Handy–Bessis bounds for a linear rotor in the potential −8 cos²θ, with M = 0

A linear rigid rotor at an angle θ to a field has H = J² + V, with V = −8 cos²θ, in units of its rotational constant. Its angular momentum about the field is M = 0, and J is not truncated. Bound the lowest level of this sector, E₀.

Bounds, including derived ones, are rounded outwards (lower ones down, upper ones up). Widths come from the printed numbers.

Let z = cos θ, with a prime for d/dz. The lowest state has no node, so μₜ = ∫zᵗψ dz are the moments of a positive measure. For a test function h, (H − E)h = R with
  R = (z² − 1)h″ + 2zh′ + (−8z² − E)h.
At E = E₀, ∫Rψ dz = 0. Taking h = zᵗ for even t gives
  −8μₜ₊₂ + [t(t + 1) − E]μₜ − t(t − 1)μₜ₋₂ = 0
With μ₀ = 1, in terms of E alone,
  μ₂ = −0.125E
  μ₄ = (−16 − 6E + E²)/64
  μ₆ = (−320 − 8E + 26E² − E³)/512
  μ₈ = (−9600 + 1424E + 860E² − 68E³ + E⁴)/4096
  μ₁₀ = (−547840 + 115712E + 48848E² − 5308E³ + 140E⁴ − E⁵)/32768

Their Hankel matrix must be positive, also when weighted by 1 − z². For instance,
  μ₄ − μ₂² = (−8 − 3E)/32 ≥ 0
  μ₂μ₆ − μ₄² = (−128 + 64E + 2E² − 7E³)/2048 ≥ 0
Where that fails, some h has R > 0, which the integral above forbids at E₀. At E = −3.9,
  h = z⁴ + 1.5z² + 0.9
  h′ = 4z³ + 3z
  h″ = 12z² + 3
  R = −8z⁶ + 11.9z⁴ − 4.35z² + 0.51
R is positive for −1 < z < 1, with minimum 0.041 at z ≈ ±0.492. As h > 0 too, the local energy E + R/h exceeds E, and E₀ > −3.9 (Barta).
At E = −3.743,
  h = z⁶ + 3.7z⁴ + 8.5z² + 4.55
  h′ = 6z⁵ + 14.8z³ + 17z
  h″ = 30z⁴ + 44.4z² + 17
  R = −8z⁸ + 16.143z⁶ − 10.1509z⁴ + 2.0155z² + 0.03065
R is positive for −1 < z < 1, with minimum 0.018 at z ≈ ±0.712. Also h > 0, so E₀ > −3.743.
At E = −2,
  h = −z² − 0.5
  h′ = −2z
  h″ = −2
  R = 8z⁴ − 4z² + 1
R is positive for −1 < z < 1, with minimum 0.50 at z ≈ ±0.500. Here h < 0, so the local energy E + R/h is below E, and E₀ < −2.
At E = −3.727,
  h = −z⁶ − 4z⁴ − 9z² − 4.81
  h′ = −6z⁵ − 16z³ − 18z
  h″ = −30z⁴ − 48z² − 18
  R = 8z⁸ − 13.727z⁶ + 7.092z⁴ − 1.063z² + 0.07313
R is positive for −1 < z < 1, with minimum 0.0047 at z ≈ ±0.874. Here h < 0, so the local energy E + R/h is below E, and E₀ < −3.727.
The table has the best bounds found as more moments are used, each with an exactly checked h. Diagonalization guides the search for E. The interval's width is relative to the first excitation energy in this sector, E₁ − E₀ ≈ 0.534.

moments up to | largest parity block | E₀ | width | seconds
z² | 1 | [−8.03, 0.01] | 15 | 0.04
z⁴ | 2 | [−5.13, −2.65] | 4.6 | 0.02
z⁶ | 2 | [−3.88, −3.62] | 0.49 | 0.03
z⁸ | 3 | [−3.741, −3.728] | 0.024 | 0.03
z¹⁰ | 3 | [−3.73416, −3.73383] | 6.2×10⁻⁴ | 0.04
z¹² | 4 | [−3.7339853, −3.7339794] | 1.1×10⁻⁵ | 0.05
z¹⁴ | 4 | [−3.733982206, −3.733982130] | 1.4×10⁻⁷ | 0.05

With moments up to z⁶: without the matrix weighted by 1 − z², only E₀ ≤ −3.62 is found.

Perturbation theory about the free rotor multiplies its lowest state by 1 + h₁ + h₂ + …, with
  h₁ = (4/3)z²
  h₂ = (64z² + 72z⁴)/135
Its partial sums, of the terms as rounded, compare with the best bounds on E₀ as follows.

order | energy term | sum | (sum − nearer bound)/(E₁ − E₀)
0 and 1 | −8/3 ≈ −2.6667 | −2.6667 | 2.0
2 | −128/135 ≈ −0.9481 | −3.6148 | 0.22
3 | −2048/8505 ≈ −0.2408 | −3.8556 | −0.23
4 | ≈ 0.0557 | −3.7999 | −0.12
5 | ≈ 0.0796 | −3.7203 | 0.026
6 | ≈ 0.0149 | −3.7054 | 0.054

Let E* be the lowest level for M = 1. With test functions (1 − z²)^(1/2) h,
  R = (z² − 1)h″ + 4zh′ + (−8z² + 2 − E)h
  −8μₜ₊₂ + [(t + 1)(t + 2) − E]μₜ − t(t − 1)μₜ₋₂ = 0
  μ₂ = 0.25 − 0.125E
  μ₄ = (8 − 14E + E²)/64
  μ₆ = (48 − 332E + 44E² − E³)/512
At E = −0.05,
  h = z⁴ + 2.4z² + 2.46
  h′ = 4z³ + 4.8z
  h″ = 12z² + 4.8
  R = −8z⁶ + 10.85z⁴ − 2.76z² + 0.243
R is positive for −1 < z < 1, with minimum 0.046 at z ≈ ±0.391. Also h > 0, so E* > −0.05.
At E = 0.08,
  h = −z⁴ − 3z² − 3.1
  h′ = −4z³ − 6z
  h″ = −12z² − 6
  R = 8z⁶ − 5.92z⁴ + 1.04z² + 0.048
R is positive for −1 < z < 1, with minimum 0.027 at z ≈ ±0.616. Here h < 0, so the local energy E + R/h is below E, and E* < 0.08.
Moments up to z¹⁴ put E* in [0.038190634, 0.038190647], and E* − E₀ in [3.772172764, 3.772172853].